Flux 0 or π in the Hubbard model on a chain with triangles, four-rings and three sites per cell

Spin-½ electrons move on an infinite one-dimensional lattice with sites A, B and C in each cell. Each cell's bonds, with the far end's cell offset in brackets, are of four types:
  α: A–B
  β: B–C, A–C(1)
  γ: A–B(1)
  δ: B–A(1)
Coordination numbers are 4 for A and B, and 2 for C.

  H = −Σ_bonds t T_ij + Σ_sites U d_i,

with T_ij = Σ_σ (c†_iσ c_jσ + h.c.), n_i = n_i↑ + n_i↓ and d_i = n_i↑ n_i↓. Here t = 1 and U = 6. In a second model t has the opposite sign on B–C, in every cell. Which has the lower ground-state energy per site e, at n = 1/3, 2/3, 1, 4/3 and 5/3 electrons per site?

Bounds are rounded outwards (lower ones down, upper ones up). Gaps come from the printed numbers.

Only the product of signs around a ring matters. The mean diagonal element of the k-th power of the matrix −t_ij sums closed walks of k steps. For k = 2 to 5 it is 10/3, −2, 70/3 and −80/3 in the first model, and 10/3, 2, 70/3 and 80/3 in the second, so rings of three sites tell them apart.

Lower bounds come from Anderson's argument. In a symmetry-averaged state equivalent terms have equal means, so one cell of H − μ Σ n_i has the same mean as any cluster operator h with the same total coefficient for each type of term. That mean is at least the lowest level of h over all particle numbers, or the sum of these if several clusters share h. The equivalent sites are A ~ B. In the second model the symmetries may change signs of c, so within a type a hopping on a reversed bond counts with a minus sign. The coefficients are optimized on the sites A0 B0 B1 C1 (I) and A0 B0 A1 B1 (II), and then on B0 A1 B1 A2 B2 C2 A3, there with T_ij and S_i·S_j allowed on further pairs (S_i the spin at i), in 3 s a point. Sites are named by position, so B1 is site B of cell 1. Upper bounds are from matrix-product states of bond dimension up to 56. The gap between the two is given relative to the energy that the upper bound gains over uncorrelated sites, filled at random so as to minimize just the on-site terms.

For the first model at n = 1, with sites numbered from 1 as listed, the coefficients on four sites, at μ = 3.4, round to
  h on I = −0.13 T_12 − 1.04 T_14 − 0.96 T_34 − 0.88 T_13 + 3.45 d_1 − 0.01 d_2 + 2.15 d_3 + 6 d_4 − 2.26 n_1 + 0.01 n_2 − 1.65 n_3 − 3.4 n_4.
  h on II = −0.87(T_12 + T_34)/2 − 0.12 T_14 − T_23 − 0.14(d_1 + d_4)/2 + 6.55(d_2 + d_3)/2 + 0.08(n_1 + n_4)/2 − 2.98(n_2 + n_3)/2.
With 0, 1, 2, … electrons the lowest levels are about 0.00, −4.58, −7.99, −8.569, −8.573, −8.578, −7.99, −6.25, −3.01 on I; 0.00, −2.57, −4.163, −4.158, −4.167, −4.134, −4.11, −2.24, 0.61 on II. The proved minima give e ≥ [−8.5785 − 4.1674 + 3.4 × 3]/3 ≥ −0.849. A separate certificate, not shown, has less rounded coefficients, and its own minima over all particle numbers give −0.844.

For the second, the coefficients on four sites, at μ = 2.6, round to
  h on I = −0.13 T_12 − 1.04 T_14 + 0.96 T_34 − 0.88 T_13 + 3.45 d_1 − 0.01 d_2 + 2.15 d_3 + 6 d_4 − 1.19 n_1 − 0.01 n_2 − 0.5 n_3 − 2.6 n_4.
  h on II = −0.87(T_12 + T_34)/2 − 0.12 T_14 − T_23 − 0.14(d_1 + d_4)/2 + 6.55(d_2 + d_3)/2 + 0.07(n_1 + n_4)/2 − 3.57(n_2 + n_3)/2.
The levels are about 0.00, −3.24, −4.98, −5.569, −5.573, −5.579, −5.00, −1.59, 2.99 on I; 0.00, −2.85, −4.718, −4.739, −4.768, −4.753, −4.754, −3.16, −0.59 on II. The proved minima give e ≥ [−5.5793 − 4.7676 + 2.6 × 3]/3 ≥ −0.849. A separate certificate with less rounded coefficients gives −0.844.

The table's other lower bounds, including all those on 7 sites, come from separate certificates that are not shown. Unless stated otherwise, what follows uses the better lower bound in each row.
n | model | lower bound, 4 sites | lower bound, 7 sites | upper bound | uncorrelated sites | gap
1/3 | first | −1.088 | −0.986 | −0.861 | 0 | 15%
1/3 | second | −0.868 | −0.779 | −0.723 | 0 | 7.7%
2/3 | first | −1.513 | −1.191 | −1.115 | 0 | 6.8%
2/3 | second | −1.175 | −1.034 | −0.921 | 0 | 12%
1 | first | −0.844 | −0.630 | −0.522 | 0 | 21%
1 | second | −0.844 | −0.630 | −0.522 | 0 | 21%
4/3 | first | 0.825 | 0.966 | 1.079 | 2.000 | 12%
4/3 | second | 0.487 | 0.809 | 0.885 | 2.000 | 6.8%
5/3 | first | 3.132 | 3.221 | 3.277 | 4.000 | 7.7%
5/3 | second | 2.912 | 3.014 | 3.139 | 4.000 | 15%

The second energy minus the first lies, at
  n = 1/3: between −0.779 + 0.861 = 0.082 and −0.723 + 0.986 = 0.263, so the first model is lower.
  n = 2/3: between −1.034 + 1.115 = 0.081 and −0.921 + 1.191 = 0.27, so the first model is lower.
  n = 1: between −0.630 + 0.522 = −0.108 and −0.522 + 0.630 = 0.108, so these bounds do not decide. The energies are in fact equal: up to signs of c the second model reverses every t, and so does particle–hole conjugation.
  n = 4/3: between 0.809 − 1.079 = −0.27 and 0.885 − 0.966 = −0.081, so the second model is lower.
  n = 5/3: between 3.014 − 3.277 = −0.263 and 3.139 − 3.221 = −0.082, so the second model is lower.
The 4-site bounds decide none of these. By continuity the two energies cross between n = 2/3 and 4/3.